Which solvable potential comes closest to a potential that changes its power in two dimensions?

In the continuum in two dimensions, H = −∇² + V(r) (ħ = 1, mass ½), with V(r) = 0.5r√(1 + r²). With n radial nodes, bound the levels (n = 0, m = 0), (n = 0, |m| = 1), (n = 1, m = 0) and (n = 0, |m| = 2) by pointwise comparison with solvable potentials. Errors, in brackets, are relative to the kinetic energy.

Bounds are rounded outwards (lower ones down, upper ones up); bounds on U − W may have an extra margin. Errors and the gap come from the printed numbers.

Let U be V plus the centrifugal term. If U − W ≥ c everywhere, min–max puts each level above c plus W's level, and U − W ≤ c puts it below. Each c is proved in interval arithmetic, for rounded parameters. Only some of the forms tried are listed. On each side the last is the best, leaving aside any that barely improves on a simpler one. Errors are measured from the middle of the node count's interval.

For n = 0, m = 0, U = 0.5r√(1 + r²) − 0.25/r², and a validated node count gives 1.6071 < E < 1.6072, with a kinetic energy near 0.722.
- The oscillator form, W = s(s − 1)/r² + b²r², has the level b(4n + 2s + 1). With s = 0.5 and b = 0.707: W = −0.25/r² + 0.499849r² and U − W ≥ 0, tightest at r = 0. Adding 0.707·2 ≈ 1.4140 gives E ≥ 1.414 (27%).
- The Pöschl–Teller form, W = α²s(s − 1)/sinh²(αr) − α²b(b + 1) sech²(αr), has the level −α²(b − s − 2n)² if b > s + 2n. With α = 0.31, s = 0.5 and b = 8.15: W = −0.024025/sinh²(0.31r) − 7.16641725 sech²(0.31r) and U − W ≥ 7.1583, tightest at r ≈ 0 and 1.6. Adding −(0.31·7.65)² ≈ −5.6240 gives E ≥ 1.534 (10%).
- From below, the search found no gain from moving s away from 0.5 in the oscillator form.
- Oscillator, with s = 0.5 and b = 0.72: W = −0.25/r² + 0.5184r² and U − W ≤ 0.1908, tightest at r ≈ 1.2. Adding 0.72·2 ≈ 1.4400 gives E ≤ 1.631 (3.3%).
- From above, the search found no gain from moving s away from 0.5 in the oscillator form.
The gap is 13%. This is how far the two best curves lie from U:
r | 0.17 | 0.47 | 0.98 | 1.6 | 2.3
probability inside r | 2% | 15% | 50% | 84% | 98%
Pöschl–Teller, below | 0.066 | 0.110 | 0.064 | 0.0003 | 0.196
oscillator, above | 0.120 | 0.046 | 0.003 | 0.008 | 0.049

For n = 0, |m| = 1, U = 0.5r√(1 + r²) + 0.75/r², and a validated node count gives 3.05064 < E < 3.05065, with a kinetic energy near 1.42.
- Oscillator, with s = 1.5 and b = 0.707: W = 0.75/r² + 0.499849r² and U − W ≥ 0, tightest at r = 0. Adding 0.707·4 ≈ 2.828 gives E ≥ 2.82 (16%).
- Pseudoharmonic, with s = 1.48 and b = 0.707: W = 0.7104/r² + 0.499849r² and U − W ≥ 0.24476, tightest at r ≈ 1.3. Adding 0.707·3.96 ≈ 2.79972 gives E ≥ 3.0444 (0.44%).
- Pöschl–Teller, with α = 0.041, s = 1.49 and b = 423: W = 0.0012272981/sinh²(0.041r) − 301.490712 sech²(0.041r) and U − W ≥ 301.7103, tightest at r ≈ 0.78. Adding −(0.041·421.51)² ≈ −298.66441 gives E ≥ 3.0458 (0.34%).
- Oscillator, with s = 1.5 and b = 0.711: W = 0.75/r² + 0.505521r² and U − W ≤ 0.21551, tightest at r ≈ 1.7. Adding 0.711·4 ≈ 2.84400 gives E ≤ 3.0596 (0.63%).

For n = 1, m = 0, U = 0.5r√(1 + r²) − 0.25/r², and a validated node count gives 4.4561 < E < 4.4562, with a kinetic energy near 2.13.
- Oscillator, with s = 0.5 and b = 0.707: W = −0.25/r² + 0.499849r² and U − W ≥ 0, tightest at r = 0. Adding 0.707·6 ≈ 4.242 gives E ≥ 4.24 (10%).
- Pöschl–Teller, with α = 0.13, s = 0.5 and b = 44.5: W = −0.004225/sinh²(0.13r) − 34.218275 sech²(0.13r) and U − W ≥ 34.2081, tightest at r ≈ 2.5. Adding −(0.13·42)² ≈ −29.8116 gives E ≥ 4.396 (2.8%).
- Oscillator, with s = 0.5 and b = 0.709: W = −0.25/r² + 0.502681r² and U − W ≤ 0.2255, tightest at r ≈ 2.1. Adding 0.709·6 ≈ 4.2540 gives E ≤ 4.480 (1.1%).

For n = 0, |m| = 2, U = 0.5r√(1 + r²) + 3.75/r², and a validated node count gives 4.47499 < E < 4.47500, with a kinetic energy near 2.13.
- Pseudoharmonic, with s = 2.49 and b = 0.707: W = 3.7101/r² + 0.499849r² and U − W ≥ 0.24493, tightest at r ≈ 1.3. Adding 0.707·5.98 ≈ 4.22786 gives E ≥ 4.4727 (0.11%).
- Pöschl–Teller, with α = 0.018, s = 2.49 and b = 2185: W = 0.0012020724/sinh²(0.018r) − 1547.55684 sech²(0.018r) and U − W ≥ 1547.79933, tightest at r ≈ 1.7. Adding −(0.018·2182.51)² ≈ −1543.32537 gives E ≥ 4.4739 (0.051%).
- Oscillator, with s = 2.5 and b = 0.709: W = 3.75/r² + 0.502681r² and U − W ≤ 0.22542, tightest at r ≈ 2.1. Adding 0.709·6 ≈ 4.25400 gives E ≤ 4.4795 (0.21%).

By these comparisons, the step from (n = 0, |m| = 1) up to (n = 1, m = 0) is between 1.336 and 1.435, which proves their order.